Borromean windows of AAABC and its parts, in Gaussian wells

Particles move in the three-dimensional continuum at zero total momentum, with H = Σkᵢpᵢ² + gΣxᵢⱼ v(rᵢⱼ), p = −i∇ and v(r) = −exp(−r²). Here k = ħ²/2m is 1/5 for A, 1 for B and 1/10 for C, and x is 0 for AA, 1 for AB, 0.21 for AC and 0.46 for BC. Like particles are bosons. For AAB, AAC, ABC, AAAB, AAAC, AABC and AAABC, numbered as written, bound the critical g above which H has negative spectrum. Which can be bound while none of their parts is?

Bounds are rounded outwards (lower ones down, upper ones up), which can only narrow a proved window. The table's ratios come from the printed bounds, and are also rounded outwards.

Counting nodes at zero energy shows that p² + gv first binds at g₀ ∈ [2.684, 2.6841]. So a pair binds at g₀(kᵢ + kⱼ)/x, which is in [3.220, 3.221] for AB, [3.834, 3.835] for AC and [6.418, 6.419] for BC.
If the kinetic energy T is at least Σaᵢⱼpᵢⱼ², with each pᵢⱼ conjugate to rᵢⱼ, then H ≥ 0 for g ≤ g₀ min(a/x). The naive shares (kᵢ + kⱼ)/(number of bodies − 1) drop each pair's overall motion, and Hall and Post's (kᵢ + kⱼ)(mᵢ + mⱼ)/Σm do not. Better still, take a simplex with squared edges Dᵢⱼ, put (Dⱼₗ − Dᵢₗ)/2Dᵢⱼ of each spectator's pₗ into pᵢⱼ, match T whenever pᵢ = −pⱼ and the rest vanish, and tune D until a is nearly proportional to x. Shares and their equations are exact rationals, used unrounded, and decimals of a/x are rounded down. In the other direction, a trial state has negative energy above g = ⟨T⟩/⟨−Σxv⟩.

AAB. For AB, the naive a/x = 3/5 gives 1.610, and Hall and Post's 0.6545 gives 1.756. Edges D₁₂ = 24 and D₁₃ = 26 give p₁₂ = (p₁ − p₂)/2 and p₁₃ = (p₁ − p₃)/2 + (1/26)p₂. Matching needs
a₁₂ + 0.4260 a₁₃ ≈ 0.4
(1/4) a₁₂ + 1.2899 a₁₃ ≈ 1.2
so T = 0.004 p₁₂² + 0.9295 (p₁₃² + p₂₃²). Now a/x ≥ 0.9295, and nothing binds up to 2.494. A Gaussian with ⟨r²⟩ ≈ (2.78, 3.00) has ⟨T⟩ ≤ 1.398 and ⟨Σxv⟩ ≤ −0.3849, so its energy is negative from g = 3.633.

AAC. For AC, the naive a/x = 5/7 gives 1.917, and Hall and Post's 15/14 gives 2.875. Edges D₁₂ = 43 and D₁₃ = 26 give p₁₂ = (p₁ − p₂)/2 and p₁₃ = (p₁ − p₃)/2 − (17/52)p₂. Matching needs
a₁₂ + 1.3676 a₁₃ ≈ 0.4
(1/4) a₁₂ + 1.0300 a₁₃ ≈ 0.3
so T ≈ 0.002472 p₁₂² + 0.2907 (p₁₃² + p₂₃²). Now a/x ≥ 1.384, and nothing binds up to 3.714. A Gaussian with ⟨r²⟩ ≈ (4.97, 3.00) has ⟨T⟩ ≤ 0.4372 and ⟨Σxv⟩ ≤ −0.08082, so its energy is negative from g = 5.410.

ABC. For AB, AC and BC, the naive a/x = (3/5, 5/7, 55/46) gives 1.610, and Hall and Post's (9/20, 1.339, 1.644) gives only 1.207. Edges D₁₂ = 57, D₁₃ = 34 and D₂₃ = 65 give p₁₂ = (p₁ − p₂)/2 + (31/114)p₃, p₁₃ = (p₁ − p₃)/2 + (2/17)p₂ and p₂₃ = (p₂ − p₃)/2 − (23/130)p₁. Matching needs
a₁₂ + 0.1462 a₁₃ + 0.4582 a₂₃ ≈ 1.2
0.0520 a₁₂ + a₁₃ + 0.1044 a₂₃ ≈ 0.3
0.5959 a₁₂ + 0.3815 a₁₃ + a₂₃ ≈ 1.1
so T ≈ 0.9653 p₁₂² + 0.2031 p₁₃² + 0.4473 p₂₃². Now a/x ≥ (0.9653, 0.9671, 0.9723), and nothing binds up to 2.590. A Gaussian with ⟨r²⟩ ≈ (3.11, 2.12, 3.67) has ⟨T⟩ ≤ 1.191 and ⟨Σxv⟩ ≤ −0.3135, so its energy is negative from g = 3.800.

AAAB. For AB, the naive a/x = 2/5 gives 1.073, and Hall and Post's 9/20 gives 1.207. Edges D₁₂ = 300 and D₁₄ = 301 give p₁₂ = (p₁ − p₂)/2 and p₁₄ = (p₁ − p₄)/2 + (1/602)(p₂ + p₃). Matching needs
(3/2) a₁₂ + 0.4967 a₁₄ ≈ 0.4
(1/2) a₁₂ + 1.5033 a₁₄ ≈ 1.2
so T ≈ 0.002647 (p₁₂² + p₁₃² + p₂₃²) + 0.7973 (p₁₄² + p₂₄² + p₃₄²). Now a/x ≥ 0.7973, and nothing binds up to 2.139. A Gaussian with ⟨r²⟩ ≈ (3.00, 3.00) has ⟨T⟩ ≤ 1.801 and ⟨Σxv⟩ ≤ −0.5773, so its energy is negative from g = 3.120.

AAAC. For AC, the naive a/x = 10/21 gives 1.278, and Hall and Post's 6/7 gives 2.300. Edges D₁₂ = 67 and D₁₄ = 40 give p₁₂ = (p₁ − p₂)/2 and p₁₄ = (p₁ − p₄)/2 − (27/80)(p₂ + p₃). Matching needs
(3/2) a₁₂ + 1.4028 a₁₄ ≈ 0.4
(1/2) a₁₂ + 1.0528 a₁₄ ≈ 0.3
so T ≈ 0.0003204 (p₁₂² + p₁₃² + p₂₃²) + 0.2848 (p₁₄² + p₂₄² + p₃₄²). Now a/x ≥ 1.356, and nothing binds up to 3.639. A Gaussian with ⟨r²⟩ ≈ (5.03, 3.00) has ⟨T⟩ ≤ 0.6413 and ⟨Σxv⟩ ≤ −0.1212, so its energy is negative from g = 5.292.

AABC. For AB, AC and BC, the naive a/x = (2/5, 10/21, 0.7971) gives 1.073, and Hall and Post's (12/35, 50/49, 1.252) gives only 0.920. Edges D₁₂ = 108, D₁₃ = 128, D₁₄ = 83 and D₃₄ = 127 give p₁₂ = (p₁ − p₂)/2, p₁₃ = (p₁ − p₃)/2 + (5/64)p₂ + (11/64)p₄, p₁₄ = (p₁ − p₄)/2 − (25/166)p₂ − (1/166)p₃ and p₃₄ = (p₃ − p₄)/2 − (45/254)(p₁ + p₂). Matching needs
a₁₂ + 0.3560 a₁₃ + 0.8466 a₁₄ ≈ 0.4
(1/4) a₁₂ + 1.3342 a₁₃ + 0.2770 a₁₄ + 0.4586 a₃₄ ≈ 1.2
(1/4) a₁₂ + 0.1165 a₁₃ + 1.1221 a₁₄ + 0.1042 a₃₄ ≈ 0.3
0.9028 a₁₃ + 0.4880 a₁₄ + a₃₄ ≈ 1.1
so T ≈ 0.001241 p₁₂² + 0.7465 (p₁₃² + p₂₃²) + 0.1572 (p₁₄² + p₂₄²) + 0.3494 p₃₄². Now a/x ≥ (0.7464, 0.7483, 0.7594), and nothing binds up to 2.003. A Gaussian with ⟨r²⟩ ≈ (2.80, 3.22, 2.25, 3.28) has ⟨T⟩ ≤ 1.601 and ⟨Σxv⟩ ≤ −0.5456, so its energy is negative from g = 2.935.

AAABC. For AB, AC and BC, the naive a/x = (3/10, 5/14, 0.5978) gives 0.805, and Hall and Post's (0.2769, 0.8241, 1.011) gives only 0.743. Edges D₁₂ = 93, D₁₄ = 101, D₁₅ = 69 and D₄₅ = 92 give p₁₂ = (p₁ − p₂)/2, p₁₄ = (p₁ − p₄)/2 + (4/101)(p₂ + p₃) + (23/202)p₅, p₁₅ = (p₁ − p₅)/2 − (4/23)(p₂ + p₃) − (3/46)p₄ and p₄₅ = (p₄ − p₅)/2 − (4/23)(p₁ + p₂ + p₃). Matching needs
(3/2) a₁₂ + 0.4239 a₁₄ + 0.9083 a₁₅ ≈ 0.4
(1/2) a₁₂ + 1.5823 a₁₄ + 0.3431 a₁₅ + 0.4542 a₄₅ ≈ 1.2
(1/2) a₁₂ + 0.1601 a₁₄ + 1.2127 a₁₅ + 0.1063 a₄₅ ≈ 0.3
1.1305 a₁₄ + 0.5671 a₁₅ + a₄₅ ≈ 1.1
so T ≈ 0.003050 (p₁₂² + p₁₃² + p₂₃²) + 0.6430 (p₁₄² + p₂₄² + p₃₄²) + 0.1352 (p₁₅² + p₂₅² + p₃₅²) + 0.2964 p₄₅². Now a/x ≥ (0.6430, 0.6439, 0.6443), and nothing binds up to 1.725. A Gaussian with ⟨r²⟩ ≈ (3.05, 3.24, 2.33, 3.01) has ⟨T⟩ ≤ 1.962 and ⟨Σxv⟩ ≤ −0.7771, so its energy is negative from g = 2.525.

Sums of correlated Gaussians (their number and time in brackets) give upper bounds. A cluster also has negative spectrum once any part of it does, which gives the better upper bound 3.835 for AAC (from AC). The last column is the critical g relative to the g at which one of the cluster's pairs first binds, so it is at most 1.
cluster | critical g ≥ | ≤, small basis | ≤, large basis | ratio
AAB | 2.494 | 2.905 (8, 0.2 s) | 2.898 (32, 1.5 s) | [0.774, 0.900]
AAC | 3.714 | 3.845 (8, 0.2 s) | 3.836 (32, 1.5 s) | [0.968, 1.000]
ABC | 2.590 | 3.071 (8, 0.2 s) | 3.039 (32, 0.7 s) | [0.804, 0.944]
AAAB | 2.139 | 2.624 (6, 0.3 s) | 2.616 (28, 5.2 s) | [0.664, 0.813]
AAAC | 3.639 | 3.892 (6, 0.4 s) | 3.830 (28, 3.6 s) | [0.948, 0.999]
AABC | 2.003 | 2.512 (10, 0.4 s) | 2.501 (48, 6.9 s) | [0.621, 0.777]
AAABC | 1.725 | 2.226 (6, 0.6 s) | 2.211 (28, 12 s) | [0.535, 0.687]
AAB is bound with no bound part for 2.898 < g ≤ 3.220. For AAC no window below the pair's 3.834 is proved. ABC is bound with no bound part for 3.039 < g ≤ 3.220. AAAB has negative spectrum before any pair does, but AAB is only excluded up to 2.494, so which of them binds first is undecided. AAAC has negative spectrum before any pair does, but AAC is only excluded up to 3.714, so which of them binds first is undecided. AABC has negative spectrum before any pair does, but AAB is only excluded up to 2.494, so which of them binds first is undecided. AAABC has negative spectrum before any pair does, but AABC is only excluded up to 2.003, so which of them binds first is undecided.